Sharing the kinetic energy among the terms of the potential 4 ln r + r⁶

In the continuum in three dimensions, H = −∇² + V(r) (ħ = 1, mass ½), with V(r) = 4 ln r + r⁶. Bound the lowest level E for ℓ = 0, ℓ = 1 and ℓ = 3 by splitting H into two one-term problems. Errors, in brackets, are relative to the kinetic energy.

Bounds are rounded outwards (lower ones down, upper ones up), and the scaled levels ε are rounded down. Errors come from the printed numbers.

Give each term a share x of T = −∇². The lowest level of a sum is at least the sum of the lowest levels, which by scaling are 4[ε − ½ ln(4/x)] for 4 ln r and x^(3/4) ε for r⁶. Each ε is the level for coefficients of unit size. It depends on λ, where the centrifugal term is (λ² − ¼)/r². Validated node counts bound ε from below. The best shares make ⟨T⟩ equal in the pieces' own ground states. Next, λ²/r² can have its own shares y, so that a piece's kinetic part is proportional to x(−d²/dr² − 1/(4r²)) + yλ²/r², and its own λ is λ√(y/x). The best y make the pieces agree on ⟨1/r²⟩ too. Moments are uncertified, as is a piece's slack, which is its energy in the true state minus its lowest level. Errors are measured from the middle of the true level's interval.

For ℓ = 0, λ = 0.5, and the true level has 2.7678 < E < 2.7679, ⟨T⟩ ≈ 3.97 and ⟨1/r²⟩ ≈ 5.43. With ε = 1.04433 and 4.33859, equal shares give 0.018 + 2.580, or E ≥ 2.59 (4.5%), and ⟨T⟩ ≈ 4.00 and 3.87. Shares 0.513 and 0.487 give 0.070 + 2.529, or E ≥ 2.59 (4.5%), with ⟨T⟩ ≈ 3.90 and 3.90, and ⟨1/r²⟩ ≈ 6.34 and 4.43. With both kinds of share:
term | x | y | own λ | ε | level | ⟨1/r²⟩ | share of slack
4 ln r | 0.42 | 0.678 | 0.63527 | 1.14875 | 0.087 | 5.50 | 66%
r⁶ | 0.58 | 0.322 | 0.37255 | 3.87479 | 2.575 | 5.50 | 34%
This sums to E ≥ 2.66 (2.7%), so y removes 39% of the error. The radial function exp(−½(r/b)²) has ⟨H⟩ ≈ 1.5/b² + 0.0729799 + 4 ln b + 13.125b⁶. At b = 0.61 that is 4.0312 − 1.9042 + 0.6762, so E ≤ 2.804 (0.91%). The radial function exp(−½(r/b)^2.1) has ⟨H⟩ ≈ 1.6268/b² − 0.061877 + 4 ln b + 9.80495b⁶. At b = 0.638 that is 3.9966 − 1.8595 + 0.6613, so E ≤ 2.799 (0.78%).

For ℓ = 1, λ = 1.5, and the true level has 8.0225 < E < 8.0226, ⟨T⟩ ≈ 6.95 and ⟨1/r²⟩ ≈ 1.76. With ε = 1.64114 and 8.46549, equal shares give 2.4057 + 5.0336, or E ≥ 7.43 (8.5%), and ⟨T⟩ ≈ 4.00 and 7.55. Shares 0.289 and 0.711 give 1.309 + 6.555, or E ≥ 7.86 (2.3%), with ⟨T⟩ ≈ 6.92 and 6.91, and ⟨1/r²⟩ ≈ 2.08 and 1.64. With both kinds of share:
term | x | y | own λ | ε | level | ⟨1/r²⟩
4 ln r | 0.16 | 0.383 | 2.3208 | 1.95596 | 1.3861 | 1.77
r⁶ | 0.84 | 0.617 | 1.2856 | 7.512 | 6.5912 | 1.77
This sums to E ≥ 7.977 (0.66%), so y removes 72% of the error. The radial function r exp(−½(r/b)^2.4) has ⟨H⟩ ≈ 3.53605/b² + 0.791953 + 4 ln b + 12.59b⁶. At b = 0.713 that is 6.9557 − 0.5611 + 1.6541, so E ≤ 8.049 (0.38%).

For ℓ = 3, λ = 3.5, and the true level has 19.4293 < E < 19.4294, ⟨T⟩ ≈ 14.7 and ⟨1/r²⟩ ≈ 0.883. With ε = 2.28414 and 18.9027, equal shares give 4.98 + 11.24, or E ≥ 16.2 (22%), and ⟨T⟩ ≈ 4.00 and 16.9. Shares 0.136 and 0.864 give 2.374 + 16.940, or E ≥ 19.31 (0.81%), with ⟨T⟩ ≈ 14.7 and 14.7, and ⟨1/r²⟩ ≈ 0.997 and 0.867. With both kinds of share:
term | x | y | own λ | ε | level | ⟨1/r²⟩
4 ln r | 0.053 | 0.166 | 6.1942 | 2.77857 | 2.4668 | 0.882
r⁶ | 0.947 | 0.834 | 3.2846 | 17.6553 | 16.9487 | 0.883
This sums to E ≥ 19.415 (0.098%), so y removes 88% of the error. The radial function r³ exp(−½(r/b)^2.6) has ⟨H⟩ ≈ 8.09538/b² + 1.67749 + 4 ln b + 25.5306b⁶. At b = 0.741 that is 14.7435 + 0.4785 + 4.2264, so E ≤ 19.449 (0.13%).